What does it cost to align the spins of Os⁵⁺?

The osmium ion Os⁵⁺ has 71 electrons and a fixed nucleus, with H = Σᵢ(−½∇ᵢ² − 76/rᵢ) + W (continuum, nonrelativistic, atomic units), where W sums 1/rᵢⱼ over 2485 pairs. Bound the lowest energy E(S) at total spin S = 1/2, 11/2, 23/2, 33/2, 43/2, 53/2, 61/2, 69/2 and 71/2, and compare it with the ground state's, E₀.

Bounds, including those on the percentage cost of full polarization, are rounded outwards (lower ones down, upper ones up). Gaps and percentages come from the printed numbers.

The Hartree–Fock determinant [Xe] 4f¹⁴ 5d³ ⁴F gives E₀ ≤ −16285. A multiplet of spin S or more has a component with 71/2 + S electrons up and 71/2 − S down, which fill levels separately. Without W, shell n holds n² of each at −2888/n²:

S | up, by shell | down, by shell | Σ 1/(2n²) | E(S) ≥
1/2 | 1 + 4 + 9 + 16 + 6 | 1 + 4 + 9 + 16 + 5 | 211/50 | −24375
11/2 | 1 + 4 + 9 + 16 + 11 | 1 + 4 + 9 + 16 | 211/50 | −24375
23/2 | 1 + 4 + 9 + 16 + 17 | 1 + 4 + 9 + 10 | 1661/400 | −23985
33/2 | 1 + 4 + 9 + 16 + 22 | 1 + 4 + 9 + 5 | 3277/800 | −23660
43/2 | 1 + 4 + 9 + 16 + 25 + 2 | 1 + 4 + 9 | 145/36 | −23265
53/2 | 1 + 4 + 9 + 16 + 25 + 7 | 1 + 4 + 4 | 275/72 | −22062
61/2 | 1 + 4 + 9 + 16 + 25 + 11 | 1 + 4 | 263/72 | −21099
69/2 | 1 + 4 + 9 + 16 + 25 + 15 | 1 | 77/24 | −18532
71/2 | 1 + 4 + 9 + 16 + 25 + 16 | 0 | 49/18 | −15724

This already excludes S = 71/2 for the ground state. Smearing the 71 electrons to Gaussians of width s lowers their repulsion, and their difference from a screening charge (charges q shaped like exp(−r²/a²)) has a positive Coulomb energy. Dropping that square gives Onsager's inequality W ≥ Σᵢu(rᵢ) − D, with u(r) = maxₛ[Σq erf(r/√(a² + s²))/r − 1/(√(2π)s)] and D = ΣΣqq′/√(π(a² + a′²)). That leaves independent electrons, whose lowest levels we add up. In −½∇² − 76/r + u with no condition on the spin, (q, a) = (3.9, 0.028), (15.5, 0.11), (30.7, 0.33), (20.6, 0.84) gives D ≤ 6305.29 and, per electron, the lower bounds 1s² −2505.44, 2s² −421.42, 2p⁶ −406.35, 3s² −100.50, 3p⁶ −93.04, 3d¹⁰ −78.79, 4s² −23.56, 4p⁶ −20.32, 4d¹⁰ −14.29, 4f¹⁴ −6.15, 5s² −5.75, 5p⁶ −4.68, 5d³ −2.95, so E₀ ≥ −10285.43 − 6305.29 ≥ −16591.

Refitting the screening for each S, and taking a determinant of that spin, brackets each excitation energy:

S | determinant | E(S) ≤ | E(S) ≥ | E(S) − E₀
1/2 | [Xe] 4f¹⁴ 5d³ | −16285 | −16591 | 0 to 306
11/2 | [Kr] 4d¹⁰ 4f¹⁴ 5s 5p³ 5d⁵ 6s 6p | −16277 | −16581 | 0 to 314
23/2 | [Kr] 4d¹⁰ 4f⁸ 5s 5p³ 5d⁵ 5f⁴ 6s 6p³ | −16245 | −16540 | 0 to 346
33/2 | [Kr] 4d⁶ 4f⁷ 5s 5p³ 5d⁵ 5f⁷ 6s 6p³ 6d² | −16171 | −16457 | 0 to 420
43/2 | [Ar] 3d¹⁰ 4s 4p³ 4d⁵ 4f⁷ 5s 5p³ 5d⁵ 5f⁷ 5g 6s 6p³ 6d⁵ 7s | −16045 | −16318 | 0 to 546
53/2 | [Ar] 3d⁵ 4s 4p³ 4d⁵ 4f⁷ 5s 5p³ 5d⁵ 5f⁷ 5g⁶ 6s 6p³ 6d⁵ 7s | −15573 | −15821 | 464 to 1018
61/2 | [Ne] 3s 3p³ 3d⁵ 4s 4p³ 4d⁵ 4f⁷ 5s 5p³ 5d⁵ 5f⁷ 5g⁹ 6s 6p³ 6d⁵ 6f 7s | −15101 | −15325 | 960 to 1490
69/2 | 1s² 2s 2p³ 3s 3p³ 3d⁵ 4s 4p³ 4d⁵ 4f⁷ 5s 5p³ 5d⁵ 5f⁷ 5g⁹ 6s 6p³ 6d⁵ 6f⁶ | −13265 | −13438 | 2847 to 3326
71/2 | 1s 2s 2p³ 3s 3p³ 3d⁵ 4s 4p³ 4d⁵ 4f⁷ 5s 5p³ 5d⁵ 5f⁷ 5g⁹ 6s 6p³ 6d⁵ 6f⁷ | −10672 | −10816 | 5469 to 5919

Here are the certificates for four of these rows. For S = 43/2, (q, a) = (3.6, 0.028), (13.8, 0.1), (23.9, 0.28), (27.7, 1) and D ≤ 5461.94 (the unrounded sum of self-energies near 185, 760, 814, 306 and cross terms near 540, 345, 112, 1252, 429, 719). For S = 53/2, (q, a) = (3.1, 0.025), (10.6, 0.085), (23.3, 0.27), (32.5, 0.94) and D ≤ 5041.19 (the unrounded sum of self-energies near 153, 527, 802, 448 and cross terms near 418, 301, 121, 985, 412, 874). For S = 69/2, (q, a) = (3.3, 0.028), (11.8, 0.13), (26.3, 0.4), (28.7, 1.1) and D ≤ 4148.07 (the unrounded sum of self-energies near 155, 427, 690, 299 and cross terms near 330, 244, 97.1, 833, 345, 728). For S = 71/2, (q, a) = (3.4, 0.043), (13.2, 0.15), (28.9, 0.46), (24.9, 1.2) and D ≤ 3973.39 (the unrounded sum of self-energies near 107, 463, 724, 206 and cross terms near 325, 240, 79.6, 890, 307, 632). Lower bounds on the filled levels:

subshell | S = 43/2 | S = 53/2 | S = 69/2 | S = 71/2
1s | 1↑ 1↓ −2523.79 | 1↑ 1↓ −2539.91 | 1↑ 1↓ −2607.07 | 1↑ −2639.96
2s | 1↑ 1↓ −438.25 | 1↑ 1↓ −454.90 | 1↑ −498.24 | 1↑ −509.07
2p | 3↑ 3↓ −423.14 | 3↑ 3↓ −440.23 | 3↑ −488.09 | 3↑ −501.29
3s | 1↑ 1↓ −116.89 | 1↑ 1↓ −127.01 | 1↑ −147.79 | 1↑ −151.78
3p | 3↑ 3↓ −109.55 | 3↑ 3↓ −120.23 | 3↑ −142.57 | 3↑ −147.13
3d | 5↑ 5↓ −95.50 | 5↑ −107.76 | 5↑ −133.24 | 5↑ −137.94
4s | 1↑ −35.95 | 1↑ −39.73 | 1↑ −48.16 | 1↑ −49.65
4p | 3↑ −32.69 | 3↑ −36.57 | 3↑ −45.43 | 3↑ −47.09
4d | 5↑ −26.64 | 5↑ −30.79 | 5↑ −40.42 | 5↑ −42.07
4f | 7↑ −18.76 | 7↑ −23.27 | 7↑ −33.31 | 7↑ −34.85
5s | 1↑ −11.61 | 1↑ −12.39 | 1↑ −15.39 | 1↑ −15.77
5p | 3↑ −10.22 | 3↑ −10.98 | 3↑ −14.02 | 3↑ −14.44
5d | 5↑ −7.75 | 5↑ −8.45 | 5↑ −11.50 | 5↑ −11.88
5f | 7↑ −4.76 | 7↑ −5.31 | 7↑ −7.99 | 7↑ −8.28
5g | 1↑ −2.09 | 7↑ −2.06 | 9↑ −3.73 | 9↑ −3.90
6s | 1↑ −4.18 | 1↑ −4.11 | 1↑ −4.90 | 1↑ −5.02
6p | 3↑ −3.67 | 3↑ −3.60 | 3↑ −4.32 | 3↑ −4.44
6d | 5↑ −2.83 | 5↑ −2.74 | 5↑ −3.30 | 5↑ −3.38
6f | empty | empty | 5↑ −2.06 | 7↑ −2.08
7s | 1↑ −2.15 | empty | 1↑ −2.11 | empty

So E(43/2) ≥ −10855.46 − 5461.94 ≥ −16318, E(53/2) ≥ −10779.26 − 5041.19 ≥ −15821, E(69/2) ≥ −9289.29 − 4148.07 ≥ −13438 and E(71/2) ≥ −6842.34 − 3973.39 ≥ −10816. As −15821 > −16285, every ground state of Os⁵⁺ has S ≤ 51/2. S = 43/2 is not excluded: its determinant is 240 above the best one, but its gap is 273. Between neighbouring rows the bounds prove E(43/2) < E(53/2), E(53/2) < E(61/2), E(61/2) < E(69/2) and E(69/2) < E(71/2).

Each gap, split by evaluating the steps in the determinant, against its exchange energy X (uncertified):

S | gap | smearing loss | dropped square | the rest | X | gap/X
1/2 | 306 | 133 | 171 | 2 | 315 | 0.97
11/2 | 304 | 132 | 169 | 3 | 315 | 0.97
23/2 | 295 | 128 | 164 | 3 | 311 | 0.95
33/2 | 286 | 123 | 161 | 2 | 307 | 0.93
43/2 | 273 | 117 | 153 | 3 | 306 | 0.89
53/2 | 248 | 104 | 141 | 3 | 293 | 0.85
61/2 | 224 | 93 | 129 | 2 | 290 | 0.77
69/2 | 173 | 69 | 102 | 2 | 268 | 0.65
71/2 | 144 | 53 | 89 | 2 | 250 | 0.58

From S = 1/2 to 71/2 the antiparallel pairs, which no Fermi hole keeps apart, go from 1260 to 0, and the smearing loss from 42% to 21% of X. Full polarization costs between 33.5% and 35.7% of the total binding energy.